Where are the electrons of Es⁶³⁺?

Es⁶³⁺ (krypton-like einsteinium) has 36 electrons and a fixed nucleus, with H = Σᵢ(−½∇ᵢ² − 99/rᵢ) + W (continuum, nonrelativistic, atomic units), where W sums 1/rᵢⱼ over 630 pairs. Let n count the electrons within R of the nucleus. Bound ⟨n⟩ in an exact ground state, of energy E, for R = 0.02, 0.07, 0.22 and 0.4 bohr.

Bounds are rounded outwards (lower ones down, upper ones up). The gap and percentages come from the printed numbers.

The Hartree–Fock determinant [Ar] 3d¹⁰ 4s² 4p⁶ ¹S gives E ≤ −27220. So for any number t, a lower bound L on H + tn gives, in the ground state, t⟨n⟩ ≥ L − E ≥ L + 27220. Smearing the 36 electrons to Gaussians of width s lowers their repulsion, and their difference from a screening charge (charges q shaped like exp(−r²/a²)) has a positive Coulomb energy. Dropping that square gives Onsager's inequality W ≥ Σᵢu(rᵢ) − D, with u(r) = maxₛ[Σq erf(r/√(a² + s²))/r − 1/(√(2π)s)] and D = ΣΣqq′/√(π(a² + a′²)). That leaves independent electrons, whose lowest levels we add up. At t = 0, (q, a) = (1.6, 0.014), (5.3, 0.04), (16.4, 0.1), (12.6, 0.24) gives D ≤ 4420.78 (the unrounded sum of self-energies near 72.9, 280, 1073, 264 and cross terms near 226, 293, 94.6, 911, 310, 897). At a few radii, with one term for each Gaussian and the smeared electron's self-energy last, adding the terms as rounded:

r | best s | u(r) | screened charge 99 − ru
0.01 | 0.011 | 92 + 141 + 183 + 59 − 36 = 439 | 94.6
0.02 | 0.013 | 69 + 132 + 181 + 59 − 31 = 410 | 90.8
0.05 | 0.022 | 31.8 + 93.1 + 167.3 + 58.2 − 18.1 = 332.3 | 82.4
0.1 | 0.036 | 16.0 + 52.5 + 133.9 + 55.4 − 11.1 = 246.7 | 74.3
0.2 | 0.069 | 8.0 + 26.5 + 80.4 + 46.8 − 5.8 = 155.9 | 67.8
0.5 | 0.20 | 3.20 + 10.59 + 32.75 + 24.60 − 1.99 = 69.15 | 64.4

Lower bounds on the filled levels of −½∇² − 99/r + u are 1s² −4476.71, 2s² −911.20, 2p⁶ −890.83, 3s² −334.79, 3p⁶ −324.83, 3d¹⁰ −306.12, 4s² −167.58, 4p⁶ −162.92, so E ≥ −23113.24 − 4420.78 ≥ −27535. That gap, 315 or 1.2% of the upper bound's size, gets divided by t, so t can't be small, while a large t distorts the atom.

The term tn is a barrier of radius R for t > 0, which bounds the count from below, and a well for t < 0, which bounds it from above. The screening is refitted each time. The table has the best t tried from a round series, and, if that gives information, a smaller and a larger one.

R | t | L | count
0.02 | 1000 | −25635 | ≥ 1.5
0.02 | 2000 | −23928 | ≥ 1.6
0.02 | 5000 | −20315 | ≥ 1.3
0.02 | −700 | −28986 | ≤ 2.6
0.02 | −1500 | −30782 | ≤ 2.4
0.02 | −3000 | −34657 | ≤ 2.5
0.07 | 150 | −26067 | ≥ 7.6
0.07 | 300 | −24696 | ≥ 8.4
0.07 | 700 | −21667 | ≥ 7.9
0.07 | −150 | −29110 | ≤ 12.6
0.07 | −300 | −30810 | ≤ 12.0
0.07 | −700 | −36200 | ≤ 12.9
0.22 | 70 | −25588 | ≥ 23.3
0.22 | 150 | −23485 | ≥ 24.9
0.22 | 300 | −20654 | ≥ 21.8
0.22 | −50 | −28967 | ≤ 35.0
0.22 | −100 | −30569 | ≤ 33.5
0.22 | −200 | −33968 | ≤ 33.8
0.4 | 50 | −25815 | ≥ 28.1
0.4 | 100 | −24239 | ≥ 29.8
0.4 | 200 | −21361 | ≥ 29.2
0.4 | −1000 | −63418 | ≤ 36.2 (no information)

For the barrier of height 2000 and radius 0.02, (q, a) = (1.4, 0.016), (6, 0.044), (17.6, 0.11), (11, 0.26) gives D ≤ 4265.64 and, per electron, the lower bounds 1s² −3125.57, 2p⁶ −833.01, 2s² −799.70, 3p⁶ −309.18, 3s² −308.91, 3d¹⁰ −308.10, 4s² −158.39, 4p⁶ −157.12, so H + tn ≥ −19662.00 − 4265.64 ≥ −23928. Hence ⟨n⟩ ≥ (−23928 + 27220)/2000 ≥ 1.6.

For the well of depth 1500 and radius 0.02, (q, a) = (1.9, 0.014), (5.3, 0.036), (16.6, 0.1), (12.2, 0.23) gives D ≤ 4690.43 and, per electron, the lower bounds 1s² −5626.76, 2p⁶ −965.50, 2s² −964.81, 3s² −345.27, 3p⁶ −342.17, 3d¹⁰ −301.69, 4s² −170.95, 4p⁶ −168.82, so H + tn ≥ −26091.42 − 4690.43 ≥ −30782. Hence ⟨n⟩ ≤ (−30782 + 27220)/(−1500) ≤ 2.4.

Taking the best rows, and that the count lies between 0 and 36:

R | subshells with ⟨r⟩ < R | determinant's count | certified count | enclosed charge 99 − ⟨n⟩
0.02 | 1s | 2.0 | 1.6 to 2.4 | 96.6 to 97.4
0.07 | 1s 2s 2p | 10.0 | 8.4 to 12.0 | 87.0 to 90.6
0.22 | 1s 2s 2p 3s 3p 3d | 28.2 | 24.9 to 33.5 | 65.5 to 74.1
0.4 | 1s 2s 2p 3s 3p 3d 4s 4p | 35.0 | 29.8 to 36.0 | 63.0 to 69.2

The intervals span 40%, 36%, 30% and 18% of the determinant's counts. On average at most 6.2 electrons lie beyond 0.4 bohr.